Band bottom of a rectangular array of quantum dots with plane group p2gg

A particle in the infinite continuum has H = −∇²/(4π²) + V. The cell is spanned by perpendicular vectors of lengths 1 and 1.25. With centres in fractional coordinates, V = −1 in squares of side 0.2 (parallel to the axes) centred at (1/4, 0.2), (1/4, 0.7), (3/4, 0.3) and (3/4, 0.8); V = −0.6 in squares of side 0.28 (parallel to the axes) centred at (0, 0) and (1/2, 1/2); and V = 0 elsewhere. Bound its least energy E₀.

Bounds are rounded outwards (lower ones down, upper ones up), and each term in a sum's upper bound is rounded up. Percentage widths come from the printed numbers.

The squares fill f = 4×0.2²/1.25 ≈ 0.1280 and 2×0.28²/1.25 ≈ 0.12544 of the cell. So ⟨V⟩ ≈ −0.203264, its variance is σ² ≈ 0.13184, and −1 ≤ E₀ ≤ −0.2032. Wave vectors are listed in the reciprocal basis, so exp(2πi G·r) is periodic for integers G = (h, j), and |G|² = h² + 0.64j². The ground state is periodic, and every wave but the constant has kinetic energy t = |G|² ≥ 0.64. Temple's bound fails, since 0.64 − 1 doesn't exceed ⟨V⟩. Capping all those t at 0.64 lowers H to 0.64 + V minus 0.64 times the projector on the constant. So E is a lower bound if 0.64 + V − E is positive, with harmonic mean at least 0.64. At E = −0.5396 that mean is 1/(0.128/0.1796 + 0.12544/0.5796 + 0.74656/1.1796) ≈ 0.64020.

The Fourier coefficients are V(G) = Σ V f F S, where F is the product of sin x/x at x = π × side × each Cartesian component of G, and S is the mean of exp(−2πi G·r) over the centres. Let w sum |V(G)|² over a set of equivalent G, so that by Parseval the w total σ². Among the first shells, it vanishes for (0, 1), (1, 0), (2, 1) and (0, 3). Off the constant, H ≥ t − 1, so by the Schur complement any E below −0.36 with Σ w/(t − 1 − E) ≤ ⟨V⟩ − E is a lower bound. Try E = −0.3601, with F and w calculated from unrounded values:

G | count | t | F | S | w | w/(t − 0.6399) ≤
(1, 1) | 4 | 1.64 | 0.897, 0.805 | 0, 1 | 0.01470 | 0.01470
(0, 2) | 2 | 2.56 | 0.840, 0.701 | −0.809, 1 | 0.00234 | 0.00122
(1, 2) | 4 | 3.56 | 0.786, 0.614 | −0.588, 0 | 0.01398 | 0.00479
(2, 0) | 2 | 4 | 0.757, 0.558 | −1, 1 | 0.00602 | 0.00180

The remaining 0.0948, or 72% of σ², has t ≥ 6.56 and adds at most 0.01602. The total, 0.03853, is under ⟨V⟩ − E ≥ 0.15683, so E₀ ≥ −0.3601, which beats −0.5396.

Now keep all waves below t = Λ, and write [g] for a function's matrix in them. Schur's bound subtracts ([V²] − [V]²)/(Λ − 1 − E) from [V]. Capping the kinetic energy at Λ replaces [V] by [1/(Λ + V − E)]⁻¹ − Λ + E, since a positive g is at least [1/g]⁻¹. Either way, E is a lower bound if t plus that matrix has no eigenvalue below E.

waves | Λ | Ritz (upper) | Schur | capped | width/(⟨V⟩ − E₀) | time
1 | 0.640 | −0.20 | −0.66 | −0.54 | 1378% | 6 ms
9 | 2.56 | −0.212 | −0.278 | −0.270 | 235% | 6 ms
23 | 6.56 | −0.218 | −0.237 | −0.236 | 73% | 7 ms
71 | 18.6 | −0.2271 | −0.2296 | −0.2296 | 10% | 15 ms
199 | 51.6 | −0.22777 | −0.22833 | −0.22832 | 2.2% | 68 ms
603 | 153 | −0.227942 | −0.228043 | −0.228042 | 0.41% | 0.7 s

So −0.228042 ≤ E₀ ≤ −0.227942. The table's percentages take ⟨V⟩ − E₀ as 0.024678. From 71 waves on, the width falls about as Λ^−1.5. The Ritz state has kinetic energy 0.026, and 16% and 16% of its weight in the two sets of squares, which fill 13% and 13%.

Second-order perturbation theory has Σw/t ≈ 0.00896 + 0.00091 + 0.00393 + 0.00151, plus at most 0.01446. Its energy, in [−0.2331, −0.2185], isn't placed on either side of E₀ by these bounds.

At other strengths:

V scaled by | ⟨V⟩ | capped, one wave | E₀ from 199 waves
−1 | 0.2033 | 0.0950 | [0.18077, 0.18118]
0.25 | −0.0508 | −0.0666 | [−0.05233, −0.05229]
1 | −0.2033 | −0.5396 | [−0.22832, −0.22777]
4 | −0.8131 | −3.4580 | [−1.253, −1.240]